Ground-state positivity for a multi-spin Ising model in a transverse field on an open chain of four sites

Each site has a spin ½ with Pauli matrices X, Y, Z, and a string is a product of these. Without a trial state, bound ⟨O⟩ from below in every ground state, for
  (a) H = −3Z₁Z₂Z₃ − 3Z₂Z₃Z₄ − 2X₁ − X₂ − X₃ − 2X₄
    O = Z₂Z₃Z₄
  (b) H = 3Z₁Z₂Z₃ + 3Z₂Z₃Z₄ − 2X₁ − 2X₂ − 2X₃ − 2X₄
    O = −Z₁Z₂Z₃
  (c) H = −Z₁Z₂Z₃ − Z₂Z₃Z₄ − 2X₁ − 2X₂ − 2X₃ − 2X₄
    O = X₁
  (d) H = −3Z₁Z₂Z₃ − Z₂Z₃Z₄ − X₁ − X₂ − 4X₃ − 3X₄
    O = Z₁Z₂Z₃

Lower bounds are rounded down. Percentages come from the rounded numbers as printed.

(a) No operator A can lower a ground state's energy E₀, so ⟨A†[H, A]⟩ = ⟨A†(H − E₀)A⟩ ≥ 0. Write Re for the Hermitian part. Squares have nonnegative means in any state. A commutator with H has mean 0 in any eigenstate. Take
  A₁ = 5Y₄ − 3iZ₂Z₃X₄ + 4iZ₄
    [H, A₁] = 30iZ₂Z₃X₄ − 34Y₄ + 6Y₂Z₃X₄ + 6Z₂Y₃X₄ − 20iZ₄
    Re(A₁†[H, A₁]) = −340 + 252Z₂Z₃Z₄ + 18X₂ + 18X₃ + 236X₄ + 24Y₂Z₃Y₄ + 24Z₂Y₃Y₄
  A₂ = 7Z₂Z₃Z₄ − 5X₄ − iY₂Z₃Z₄ − iZ₂Y₃Z₄ − 7iZ₂Z₃Y₄
    A₂†A₂ = 125 − 14X₂ − 14X₃ − 98X₄ + 10Y₂Z₃Y₄ + 10Z₂Y₃Y₄ − 70Z₂Z₃Z₄ + 2X₂X₃ + 14X₂X₄ + 14X₃X₄
  i[H, Z₂Z₃Y₄]/2 = −3X₄ − Y₂Z₃Y₄ − Z₂Y₃Y₄ + 2Z₂Z₃Z₄, whose mean is 0
Let W = 4Re(A₁†[H, A₁]) + 5A₂†A₂ + 151(i[H, Z₂Z₃Y₄]/2), and compare it with O term by term:
operator | coefficient in W | in 960·O
Z₂Z₃Z₄ | 4·252 + 5·(−70) + 151·2 = 960 | 960
X₂ | 4·18 + 5·(−14) = 2 | 0
X₃ | 4·18 + 5·(−14) = 2 | 0
X₄ | 4·236 + 5·(−98) + 151·(−3) = 1 | 0
Y₂Z₃Y₄ | 4·24 + 5·10 + 151·(−1) = −5 | 0
Z₂Y₃Y₄ | 4·24 + 5·10 + 151·(−1) = −5 | 0
X₂X₃ | 5·2 = 10 | 0
X₂X₄ | 5·14 = 70 | 0
X₃X₄ | 5·14 = 70 | 0
1 | 4·(−340) + 5·125 = −735 | 0
So 960·O = W + 735 − 2X₂ − 2X₃ − X₄ + 5Y₂Z₃Y₄ + 5Z₂Y₃Y₄ − 10X₂X₃ − 70X₂X₄ − 70X₃X₄. As ⟨W⟩ ≥ 0 and no string's mean exceeds 1 in size, ⟨O⟩ ≥ (735 − 2 − 2 − 1 − 5 − 5 − 10 − 70 − 70)/960 = 19/32 ≥ 0.5937.

Numerically (uncertified) the mean is 0.667, of which the bound proves 89%.

(b) Take
  A₁ = 5Y₁ + 2iX₁Z₂Z₃ + 5iZ₁
    [H, A₁] = −30iX₁Z₂Z₃ − 32Y₁ − 20iZ₁ − 8X₁Y₂Z₃ − 8X₁Z₂Y₃
    Re(A₁†[H, A₁]) = −320 − 214Z₁Z₂Z₃ + 260X₁ + 16X₂ + 16X₃ − 40Y₁Y₂Z₃ − 40Y₁Z₂Y₃
  A₂ = 8 − 9X₁ + 2iZ₁Y₂Z₃ + 2iZ₁Z₂Y₃
    A₂†A₂ = 153 − 144X₁ − 36Y₁Y₂Z₃ − 36Y₁Z₂Y₃ + 8X₂X₃
  i[H, Y₁Z₂Z₃]/2 = 3X₁ + 2Z₁Z₂Z₃ − 2Y₁Y₂Z₃ − 2Y₁Z₂Y₃, whose mean is 0
Let W = Re(A₁†[H, A₁]) + A₂†A₂ − 38(i[H, Y₁Z₂Z₃]/2):
operator | in W | in 290·O
Z₁Z₂Z₃ | −214 − 38·2 = −290 | −290
X₁ | 260 − 144 − 38·3 = 2 | 0
X₂ | 16 | 0
X₃ | 16 | 0
Y₁Y₂Z₃ | −40 − 36 − 38·(−2) = 0 | 0
Y₁Z₂Y₃ | −40 − 36 − 38·(−2) = 0 | 0
X₂X₃ | 8 | 0
1 | −320 + 153 = −167 | 0
So 290·O = W + 167 − 2X₁ − 16X₂ − 16X₃ − 8X₂X₃. Thus ⟨O⟩ ≥ (167 − 2 − 16 − 16 − 8)/290 = 25/58 ≥ 0.4310.

Numerically the mean is 0.516, of which the bound proves 84%.

(c) Take
  A₁ = 7Z₁ − 6iY₁
    [H, A₁] = 12X₁Z₂Z₃ + 28iY₁ − 24Z₁
    Re(A₁†[H, A₁]) = −336 + 72Z₁Z₂Z₃ + 340X₁
  A₂ = 9Y₁ + 8iZ₁ − 4iX₁Z₂Z₃
    A₂†A₂ = 161 − 144X₁ − 72Z₁Z₂Z₃
Let W = Re(A₁†[H, A₁]) + A₂†A₂:
operator | in W | in 196·O
X₁ | 340 − 144 = 196 | 196
Z₁Z₂Z₃ | 72 − 72 = 0 | 0
1 | −336 + 161 = −175 | 0
So 196·O = W + 175. As ⟨W⟩ ≥ 0, ⟨O⟩ ≥ 25/28 ≥ 0.8928.

Numerically the mean is 0.985, of which the bound proves 91%.

(d) Take
  A₁ = 7Y₁ − 3iX₁Z₂Z₃ + 7iZ₁
    [H, A₁] = 42iX₁Z₂Z₃ − 32Y₁ − 14iZ₁ + 6X₁Y₂Z₃ + 24X₁Z₂Y₃
    Re(A₁†[H, A₁]) = −448 + 390Z₁Z₂Z₃ + 322X₁ + 18X₂ + 72X₃ + 42Y₁Y₂Z₃ + 168Y₁Z₂Y₃
  A₂ = X₂Y₃ + iZ₃
    [H, A₂] = −8Y₃ − 8iX₂Z₃
    Re(A₂†[H, A₂]) = −16X₂ + 16X₃
  A₃ = 7Z₁Z₂Z₃ − 5X₁ + 2X₃ − 5iY₁Z₂Z₃ − 2iZ₁Z₂Y₃
    A₃†A₃ = 107 − 70X₁ − 28X₃ − 42Z₁Z₂Z₃
  i[H, Y₁Z₂Z₃]/2 = −3X₁ + Z₁Z₂Z₃ − Y₁Y₂Z₃ − 4Y₁Z₂Y₃, whose mean is 0
Let W = 3Re(A₁†[H, A₁]) + Re(A₂†[H, A₂]) + 8A₃†A₃ + 126(i[H, Y₁Z₂Z₃]/2):
operator | in W | in 960·O
Z₁Z₂Z₃ | 3·390 + 8·(−42) + 126 = 960 | 960
X₁ | 3·322 + 8·(−70) + 126·(−3) = 28 | 0
X₂ | 3·18 − 16 = 38 | 0
X₃ | 3·72 + 16 + 8·(−28) = 8 | 0
Y₁Y₂Z₃ | 3·42 + 126·(−1) = 0 | 0
Y₁Z₂Y₃ | 3·168 + 126·(−4) = 0 | 0
1 | 3·(−448) + 8·107 = −488 | 0
So 960·O = W + 488 − 28X₁ − 38X₂ − 8X₃. Thus ⟨O⟩ ≥ (488 − 28 − 38 − 8)/960 = 69/160 ≥ 0.4312.

Numerically the mean is 0.455, of which the bound proves 95%.